The 0–0 Franck–Condon factor for ¹⁶O¹⁹F⁻ → ¹⁶O¹⁹F

In the photodetachment of ¹⁶O¹⁹F⁻, each electronic state has a vibrational Hamiltonian H = −B d²/dρ² + V on ρ = r/rₑ > 0, where r is the bond length and z = 1 − 1/ρ. In cm⁻¹, for the reduced mass 8.6839 u, without rotation or electron spin:

¹⁶O¹⁹F⁻ (¹Σ⁺): rₑ = 1.522 Å, B = 0.838, V = 182400z² − 163000z³ − 209000z⁴ − 224000z⁵ + 2400000z⁶, fitted to CCSD(T)/def2-TZVPPD energies from 1.28 to 1.96 Å.
¹⁶O¹⁹F (²Π): rₑ = 1.358 Å, B = 1.053, V = 269500z² − 281000z³ − 570000z⁴ − 780000z⁵ + 6900000z⁶, fitted to CCSD(T)/def2-TZVPP energies from 1.15 to 1.71 Å.

Outside those ranges each V is only made to keep a single well. These rounded numbers define the problem. Use energy bounds to enclose q, the squared overlap in r of the two exact ground states. All claims are about this model, not about experiment.

Bounds, including any figure marked "at least", are rounded outwards (lower ones down, upper ones up), with Eckart's ε − L and α rounded up, and β − L down. Percentages, ratios and ⟨V⟩ (as ε less the kinetic energy) come from the printed numbers, but ε − L for several functions does not.

If a trial state has energy ε, and L ≤ E₀ and ε < β ≤ E₁, then Eckart's inequality limits its angle α from the ground state: sin²α ≤ (ε − L)/(β − L), in radians. A better L is Temple's, ε − σ²/(β − ε), where σ² is the energy variance. Kratzer's potential D(z − η)² supplies a first L, and β, through its levels D(1 − η)²(1 − g/n²), with g = D/B and n = v + ½ + √(g + ¼).

For ¹⁶O¹⁹F⁻, V ≥ 126080z² (g = 150450) gives L = 324.6, and V ≥ 126000z² gives β = 969.4. The state ρ^464.67 exp(−463ρ) has kinetic energy 0.838·463²/928.34 = 193.508 and ⟨V⟩ ≈ 195.602, so ε ≤ 389.110. Then sin²α ≤ 64.6/644.8, and α ≤ 0.323. Its energy variance is 204.4, so Temple's bound is L = 388.757, which gives sin²α ≤ 0.353/580.6 and α ≤ 0.0247. On a grid, uncertified, α = 0.0062.

For ¹⁶O¹⁹F, V ≥ 168550(z − 0.00055)² − 0.2 (g = 160070) gives L = 420, and V ≥ 169000(z − 0.001)² − 1 gives β = 1255. The state ρ^502.8 exp(−501ρ) has kinetic energy 1.053·501²/1004.6 = 263.094 and ⟨V⟩ ≈ 266.303, so ε ≤ 529.397. Then sin²α ≤ 110/835.0, and α ≤ 0.372. Its energy variance is 487.6, so Temple's bound is L = 528.724, which gives sin²α ≤ 0.673/726.2 and α ≤ 0.0305. On a grid, uncertified, α = 0.0072.

In r the trial states decay as exp(−304.20499r) and exp(−368.92489r), and peak at 1.5275 and 1.3629 Å. With I(n, k) = Γ(n)/kⁿ their overlap is

I(968.47, 673.12988)/√(I(930.34, 608.40998)·I(1006.6, 737.84978)) ≈ 0.20784 ≈ cos 1.36143.

Angles between states obey the triangle inequality, so with Temple's bounds the exact states are 1.36143 ± 0.0552 apart, and 0.023 ≤ q ≤ 0.069. The table's later rows mix in neighbouring powers of ρ, equally on both sides, and θ is the angle between the two trial states.

functions | L from | ε − L of ¹⁶O¹⁹F⁻ | α of ¹⁶O¹⁹F⁻ | ε − L of ¹⁶O¹⁹F | α of ¹⁶O¹⁹F | θ | q | width/0.043678 | time
1 | Kratzer | 64.6 | 0.323 | 110 | 0.372 | 1.3614 | [0.00, 0.62] | 1420% | –
1 | Temple | 0.353 | 0.0247 | 0.673 | 0.0305 | 1.36143 | [0.023, 0.069] | 105% | 8 ms
3 | Temple | 0.348 | 0.0245 | 0.670 | 0.0304 | 1.36183 | [0.023, 0.069] | 105% | 10 ms
5 | Temple | 0.000176 | 0.000551 | 0.000635 | 0.000936 | 1.360371 | [0.0430, 0.0443] | 3.0% | 20 ms
7 | Temple | 1.63×10⁻⁵ | 0.000168 | 7.67×10⁻⁵ | 0.000326 | 1.3602962 | [0.04345, 0.04387] | 0.96% | 20 ms
9 | Temple | 7.15×10⁻⁸ | 1.12×10⁻⁵ | 4.05×10⁻⁷ | 2.37×10⁻⁵ | 1.36028641 | [0.043649, 0.043678] | 0.066% | 40 ms

Three functions gain almost nothing over one. From 1 to 9 functions the sum of Temple's two gaps shrinks 2200000-fold, but that of the angles, which go as their square roots, only 1600-fold. In the last row ¹⁶O¹⁹F contributes 68% of the total. Harmonic states exp(−a(r − rₑ)²/2), with a₁ = 201.401 and a₂ = 274.325 Å⁻² and centres 0.164 Å apart, would give q = [2√(a₁a₂)/(a₁ + a₂)]·exp(−0.164²a₁a₂/(a₁ + a₂)) ≈ 0.043478, too low by at least 0.00017. In the Franck–Condon approximation, at least 95.6% of the transitions leave ¹⁶O¹⁹F vibrationally excited. The nine functions put the zero-point energies in [389.02239, 389.02240] and [529.24038, 529.24039], so it changes by an amount in [140.2179, 140.2180] cm⁻¹.

Gaps and ratios use the printed bounds unless stated. Intermediate decimals and uncertified values are each rounded from full precision.